Bose–Hubbard model on the zigzag chain at filling 1/4

Each site of the infinite zigzag chain (short bonds join i to i + 1, and long bonds i to i + 2) holds any number of bosons, n = b†b. A site has 2 short bonds and 2 long bonds.
H = −Σ_short K_ij − ½ Σ_long K_ij + Σ u_i, with K_ij = b_i†b_j + h.c. and u = (5/2)n(n − 1).
Bound e, the lowest energy per site at mean density ⟨n⟩ = 1/4.

Bounds and percentage ranges are rounded outwards (lower ends down, upper ends up). Gaps and other percentages come from the printed numbers.

Anderson's bound writes H as a sum of overlapping cluster Hamiltonians h, each at least its lowest level. A chemical potential handles the density: replacing u by v = u + 3n shifts e by 0.75. Each h conserves N = Σ n, so small N can be diagonalized (levels at or near the minimum are rounded down, to certified floors). For the tail of large N, h is bounded by a sum of one-site floors, since ±K_ij ≤ n_i + n_j.
A short bond has h = −K₁₂ + (1/3)(v₁ + v₂). On |1, 1⟩, |2, 0⟩ (symmetrized) it is [2, −2; −2, 11/3]. For N = 0…2 the lowest levels are 0, −0.00001, 0.6667. For whole n the floor is (5/6)n² − (5/6)n ≥ 0 on each end, so h ≥ 0 for all N.
A long bond has 1/2 times the h of a short bond.
So e ≥ −0.75 − 0.00001 − 0.00001 ≥ −0.7501.

For the star of bonds around a site, let h be 0.49u + 1.31n at the centre, plus the mean of 0.28u + 0.79n − K over its 2 short neighbours, plus the mean of 0.23u + 0.31n − 0.5K over its 2 long neighbours. For N = 0…5 the lowest levels are 0, −0.119, −0.12016, −0.0215, 0.1952, 0.5671. For whole n the floor is 1.225n² − 1.415n ≥ 0.47n − 0.66 on the centre, 0.35n² − 0.455n ≥ 0.47n − 0.575 on each of 2 tips and 0.2875n² − 0.3825n ≥ 0.47n − 0.565 on each of 2 tips, so h ≥ 0.47N − 2.94, which is at least −0.12 from N = 6 on. The stars add up to H with u replaced by u + 2.41n, so e ≥ −0.6025 − 0.12016 ≥ −0.7227.

Trial states bound e from above. The best Gutzwiller product of one-site states that was found has probabilities P(0), P(1), … ≈ 0.760, 0.230, 0.010, <0.001, … with |⟨b⟩| = 0.49. From its unrounded amplitudes, on-site energy 0.0504 and hopping −0.7116 give e ≤ −0.6612. Products of clusters of 2 sites, holding 1/2 of the short bonds, give −0.6649. Matrix-product states of bond dimension 2, 4, 8 and 12 give −0.6874, −0.6902, −0.6906 and −0.6906.

In the table, a cluster's bonds first have equal weights within a class, each with its share of its ends. Then each u, n and bond gets its own weight. The chemical potential is optimized for every entry. Sectors up to the listed N (lower for a row's smaller clusters) are certified one by one, on symmetric states, which hold the lowest level by Perron–Frobenius. A double star is a bond and every bond that touches it. A star's rim is the bonds among its tips. 'With all neighbours' adds every adjacent site, and all bonds among them. An asterisk means that the tail's floor is reached, so a higher N could do better. Gaps from the reweighted bounds to −0.6906 are relative to T = 0.719, the size of the hopping energy in the matrix-product state.
clusters | sites | N ≤ | states in the largest sector | e ≥ (equal) | e ≥ (reweighted) | gap | seconds
bonds | 2, 2 | 24 | 13 | −0.7501 | −0.7501 | 8.3% | 0.1
triangles | 3 | 4 | 9 | −0.7501 | −0.7501 | 8.3% | 0.05
two triangles on one bond | 4 | 5 | 28 | −0.7501 | −0.7501 | 8.3% | 0.06
stars | 5 | 6 | 80 | −0.7265 | −0.7218 | 4.3% | 0.1
stars with their rims | 5 | 6 | 110 | −0.7209 | −0.7204 | 4.1% | 0.1
6 consecutive sites | 6 | 7 | 396 | −0.7115 | −0.7107 | 2.8% | 0.3
double stars | 6, 7 | 9 | 2520 | −0.7135 | −0.7080 | 2.4% | 1
triangles with all neighbours | 7 | 9 | 2520 | −0.7102 | −0.7078 | 2.4% | 0.7
bonds with all neighbours | 6, 7 | 9 | 2520 | −0.7125 | −0.7079 | 2.4% | 1
8 consecutive sites | 8 | 10 | 9752 | −0.7116 | −0.7075* | 2.4% | 3
9 consecutive sites | 9 | 14 | 160050 | −0.7050 | −0.7020 | 1.6% | 75
10 consecutive sites | 10 | 12 | 147070 | −0.7026 | −0.6994* | 1.2% | 59

For the 10 consecutive sites, leaving the weights of n, of u or of the bonds unoptimized gives −0.7011, −0.7011 or −0.7019. With all weights free, also making equivalent sites agree on every P(n) up to n = 4 adds nothing visible. Thus −0.6994 ≤ e ≤ −0.6906, and the Gutzwiller bound is too high by 4.0% to 5.4% of T.

With the hopping scaled by s, using reweighted 8 consecutive sites:
s | e ≥ | Gutzwiller e ≤ | its largest |⟨b⟩|
1/4 | −0.1703 | −0.1499 | 0.46
1/2 | −0.3463 | −0.3134 | 0.47
3/4 | −0.5258 | −0.4849 | 0.48
5/4 | −0.8905 | −0.8403 | 0.49
3/2 | −1.0746 | −1.0213 | 0.49
2 | −1.4445 | −1.3870 | 0.49
As e is concave in s, the true hopping energy at s = 1 is at least (−1.4445 + 0.6906)/1 = −0.7539 and at most (−0.6906 + 0.1703)/0.75 < −0.6937.